28 + 3 unequal charges on the sphere S³ with the Coulomb repulsion 1/r

31 classical particles lie on the unit sphere in ℝ⁴: 28 of kind A with charge q = 1 and 3 of kind B with charge q = 3. A pair at chord distance r has the energy qq′ times 1/r. Enclose the lowest total energy E₀.

Bounds are rounded outwards (lower ones down, upper ones up). Unless stated otherwise, gaps come from the printed bounds.

With t = x·y = 1 − r²/2, two unit charges have f(t) = 1/(2 − 2t)^(1/2). The zonal polynomials of S³ are P₁ = t, P₂ = (4t² − 1)/3, P₃ = 2t³ − t, P₄ = (16t⁴ − 12t² + 1)/5, … By the addition theorem, Σ_ij z_i z_j P_k(t_ij) ≥ 0 for any weights z.

First take z = q. Then any h = Σ c_k P_k ≤ f with c₁, c₂, … ≥ 0 gives E₀ ≥ [1369c₀ − 55h(1)]/2, as Σq = 37 and Σq² = 55. That is the Delsarte–Yudin problem for M = 1369/55 ≈ 24.891 equal particles. If their low multipoles vanished, a particle's partners would have Σ t^j = M⟨t^j⟩ − 1, with the uniform average ⟨t^j⟩, that is −1, 5.2227, −1, 2.1114, −1, 0.9446, … The best h of degree m touches f at the nodes t of their Gauss or Radau rule, with weights w, and proves 27.5 Σ w f. The table uses the unrounded t and w.
m | t (w) | f(t) | lower bound
1 | −0.042 (23.89) | 0.6928 | 455.1
2 | −1 (4.57), 0.184 (19.33) | 0.5000, 0.7830 | 478.9
3 | −0.542 (11.09), 0.391 (12.8) | 0.5694, 0.9065 | 492.76
4 | −1 (1.44), −0.363 (12.01), 0.459 (10.44) | 0.5000, 0.6057, 0.9617 | 495.98
5 | −0.803 (3.75), −0.235 (10.8), 0.487 (9.34) | 0.5267, 0.6363, 0.9870 | 496.82

A single h touches f at the same t for all pairs, whatever their charges. Instead give pairs of the kinds a and b their own h_ab = c_ab + Σ G_k[a, b] P_k ≤ f. If the matrices G_k are positive semidefinite, each multipole term T_k = ½ Σ_ij q_i q_j G_k[a_i, a_j] P_k(t_ij) is nonnegative, and E is a constant plus Σ_pairs qq′(f − h_ab) + Σ T_k. A certificate of degree 4, checked in interval arithmetic, is
h_AA = 0.80181 + 0.524 P₁ + 0.3478 P₂ + 0.1991 P₃ + 0.0733 P₄
h_AB = 0.79238 + 0.4814 P₁ + 0.2831 P₂ + 0.1293 P₃ + 0.0338 P₄
h_BB = 0.78025 + 0.4424 P₁ + 0.2305 P₂ + 0.084 P₃ + 0.0156 P₄
The G_k pass an exact positivity test, with determinants 7.2×10⁻⁵, 2.2×10⁻⁵, 5.9×10⁻⁶, 1.0×10⁻⁶. The constant is qq′c_ab for each pair, less ½q² Σ_k G_k[a, a] for each particle:
E₀ ≥ 378 × 0.80181 + 252 × 0.79238 + 27 × 0.78025 − 14 × 1.1442 − 13.5 × 0.7725 = 497.38314.

Semidefinite programs give the best certificates. The middle columns are the dual optimum's nearest shell with at least 0.05 partners, as t (partners), and are uncertified.
degree | A around A | A around B | B around B | lower bound | seconds
1 | −0.015 (27) | −0.072 (28) | −0.133 (2) | 455.3 | 0.09
2 | 0.225 (21.94) | 0.135 (22.04) | 0.035 (2) | 479.2 | 0.1
4 | 0.538 (10.88) | 0.344 (14.74) | 0.152 (1.04) | 497.39 | 0.2
5 | 0.589 (8.78) | 0.372 (13.38) | 0.136 (1.36) | 499.014 | 0.3
7 | 0.596 (8.13) | 0.401 (13.35) | 0.187 (0.38) | 499.363 | 0.4
12 | 0.6 (7.93) | 0.399 (13.55) | 0.194 (0.31) | 499.400 | 0.7
20 | 0.6 (7.93) | 0.399 (13.54) | 0.193 (0.32) | 499.401 | 1.1

The best of 800 numerical descents has its nearest pairs in these ranges (up to four in a row).
pairs | t (partners) | energy of all such pairs
A around A | 0.72 to 0.52 (7.07), 0.46 to 0.44 (1), 0.37 (0.29), 0.3 (0.14) | 294.690
A around B | 0.46 to 0.33 (11.67), 0.25 (0.67), −0.08 to −0.39 (11), −0.56 (0.67) | 187.530
B around B | 0.18 (0.67), −0.48 (1.33) | 17.472
So 499.401 ≤ E₀ ≤ 499.692. Relative to the correlation energy (the 57.99 saved over random positions), the gap is 5.0% with a single h of degree 5, and with matrices 77% at degree 1, 35% at 2, 4.0% at 4, 1.2% at 5, 0.57% at 7, 0.50% at 12 and 0.50% at 20.

From unrounded values, the last gap comes from f − h on AA pairs (43%), f − h on AB pairs (13%), T₆ (11%), T₅ (8%) and other terms, each no larger (25% in all). In the degree-20 certificate, the top eigenvectors of G₁, G₂, …, times the charges, weight a B 2.68, 2.25, 1.68, 0.93, 0.08, −1.49 times as much as an A, against the charge ratio 3.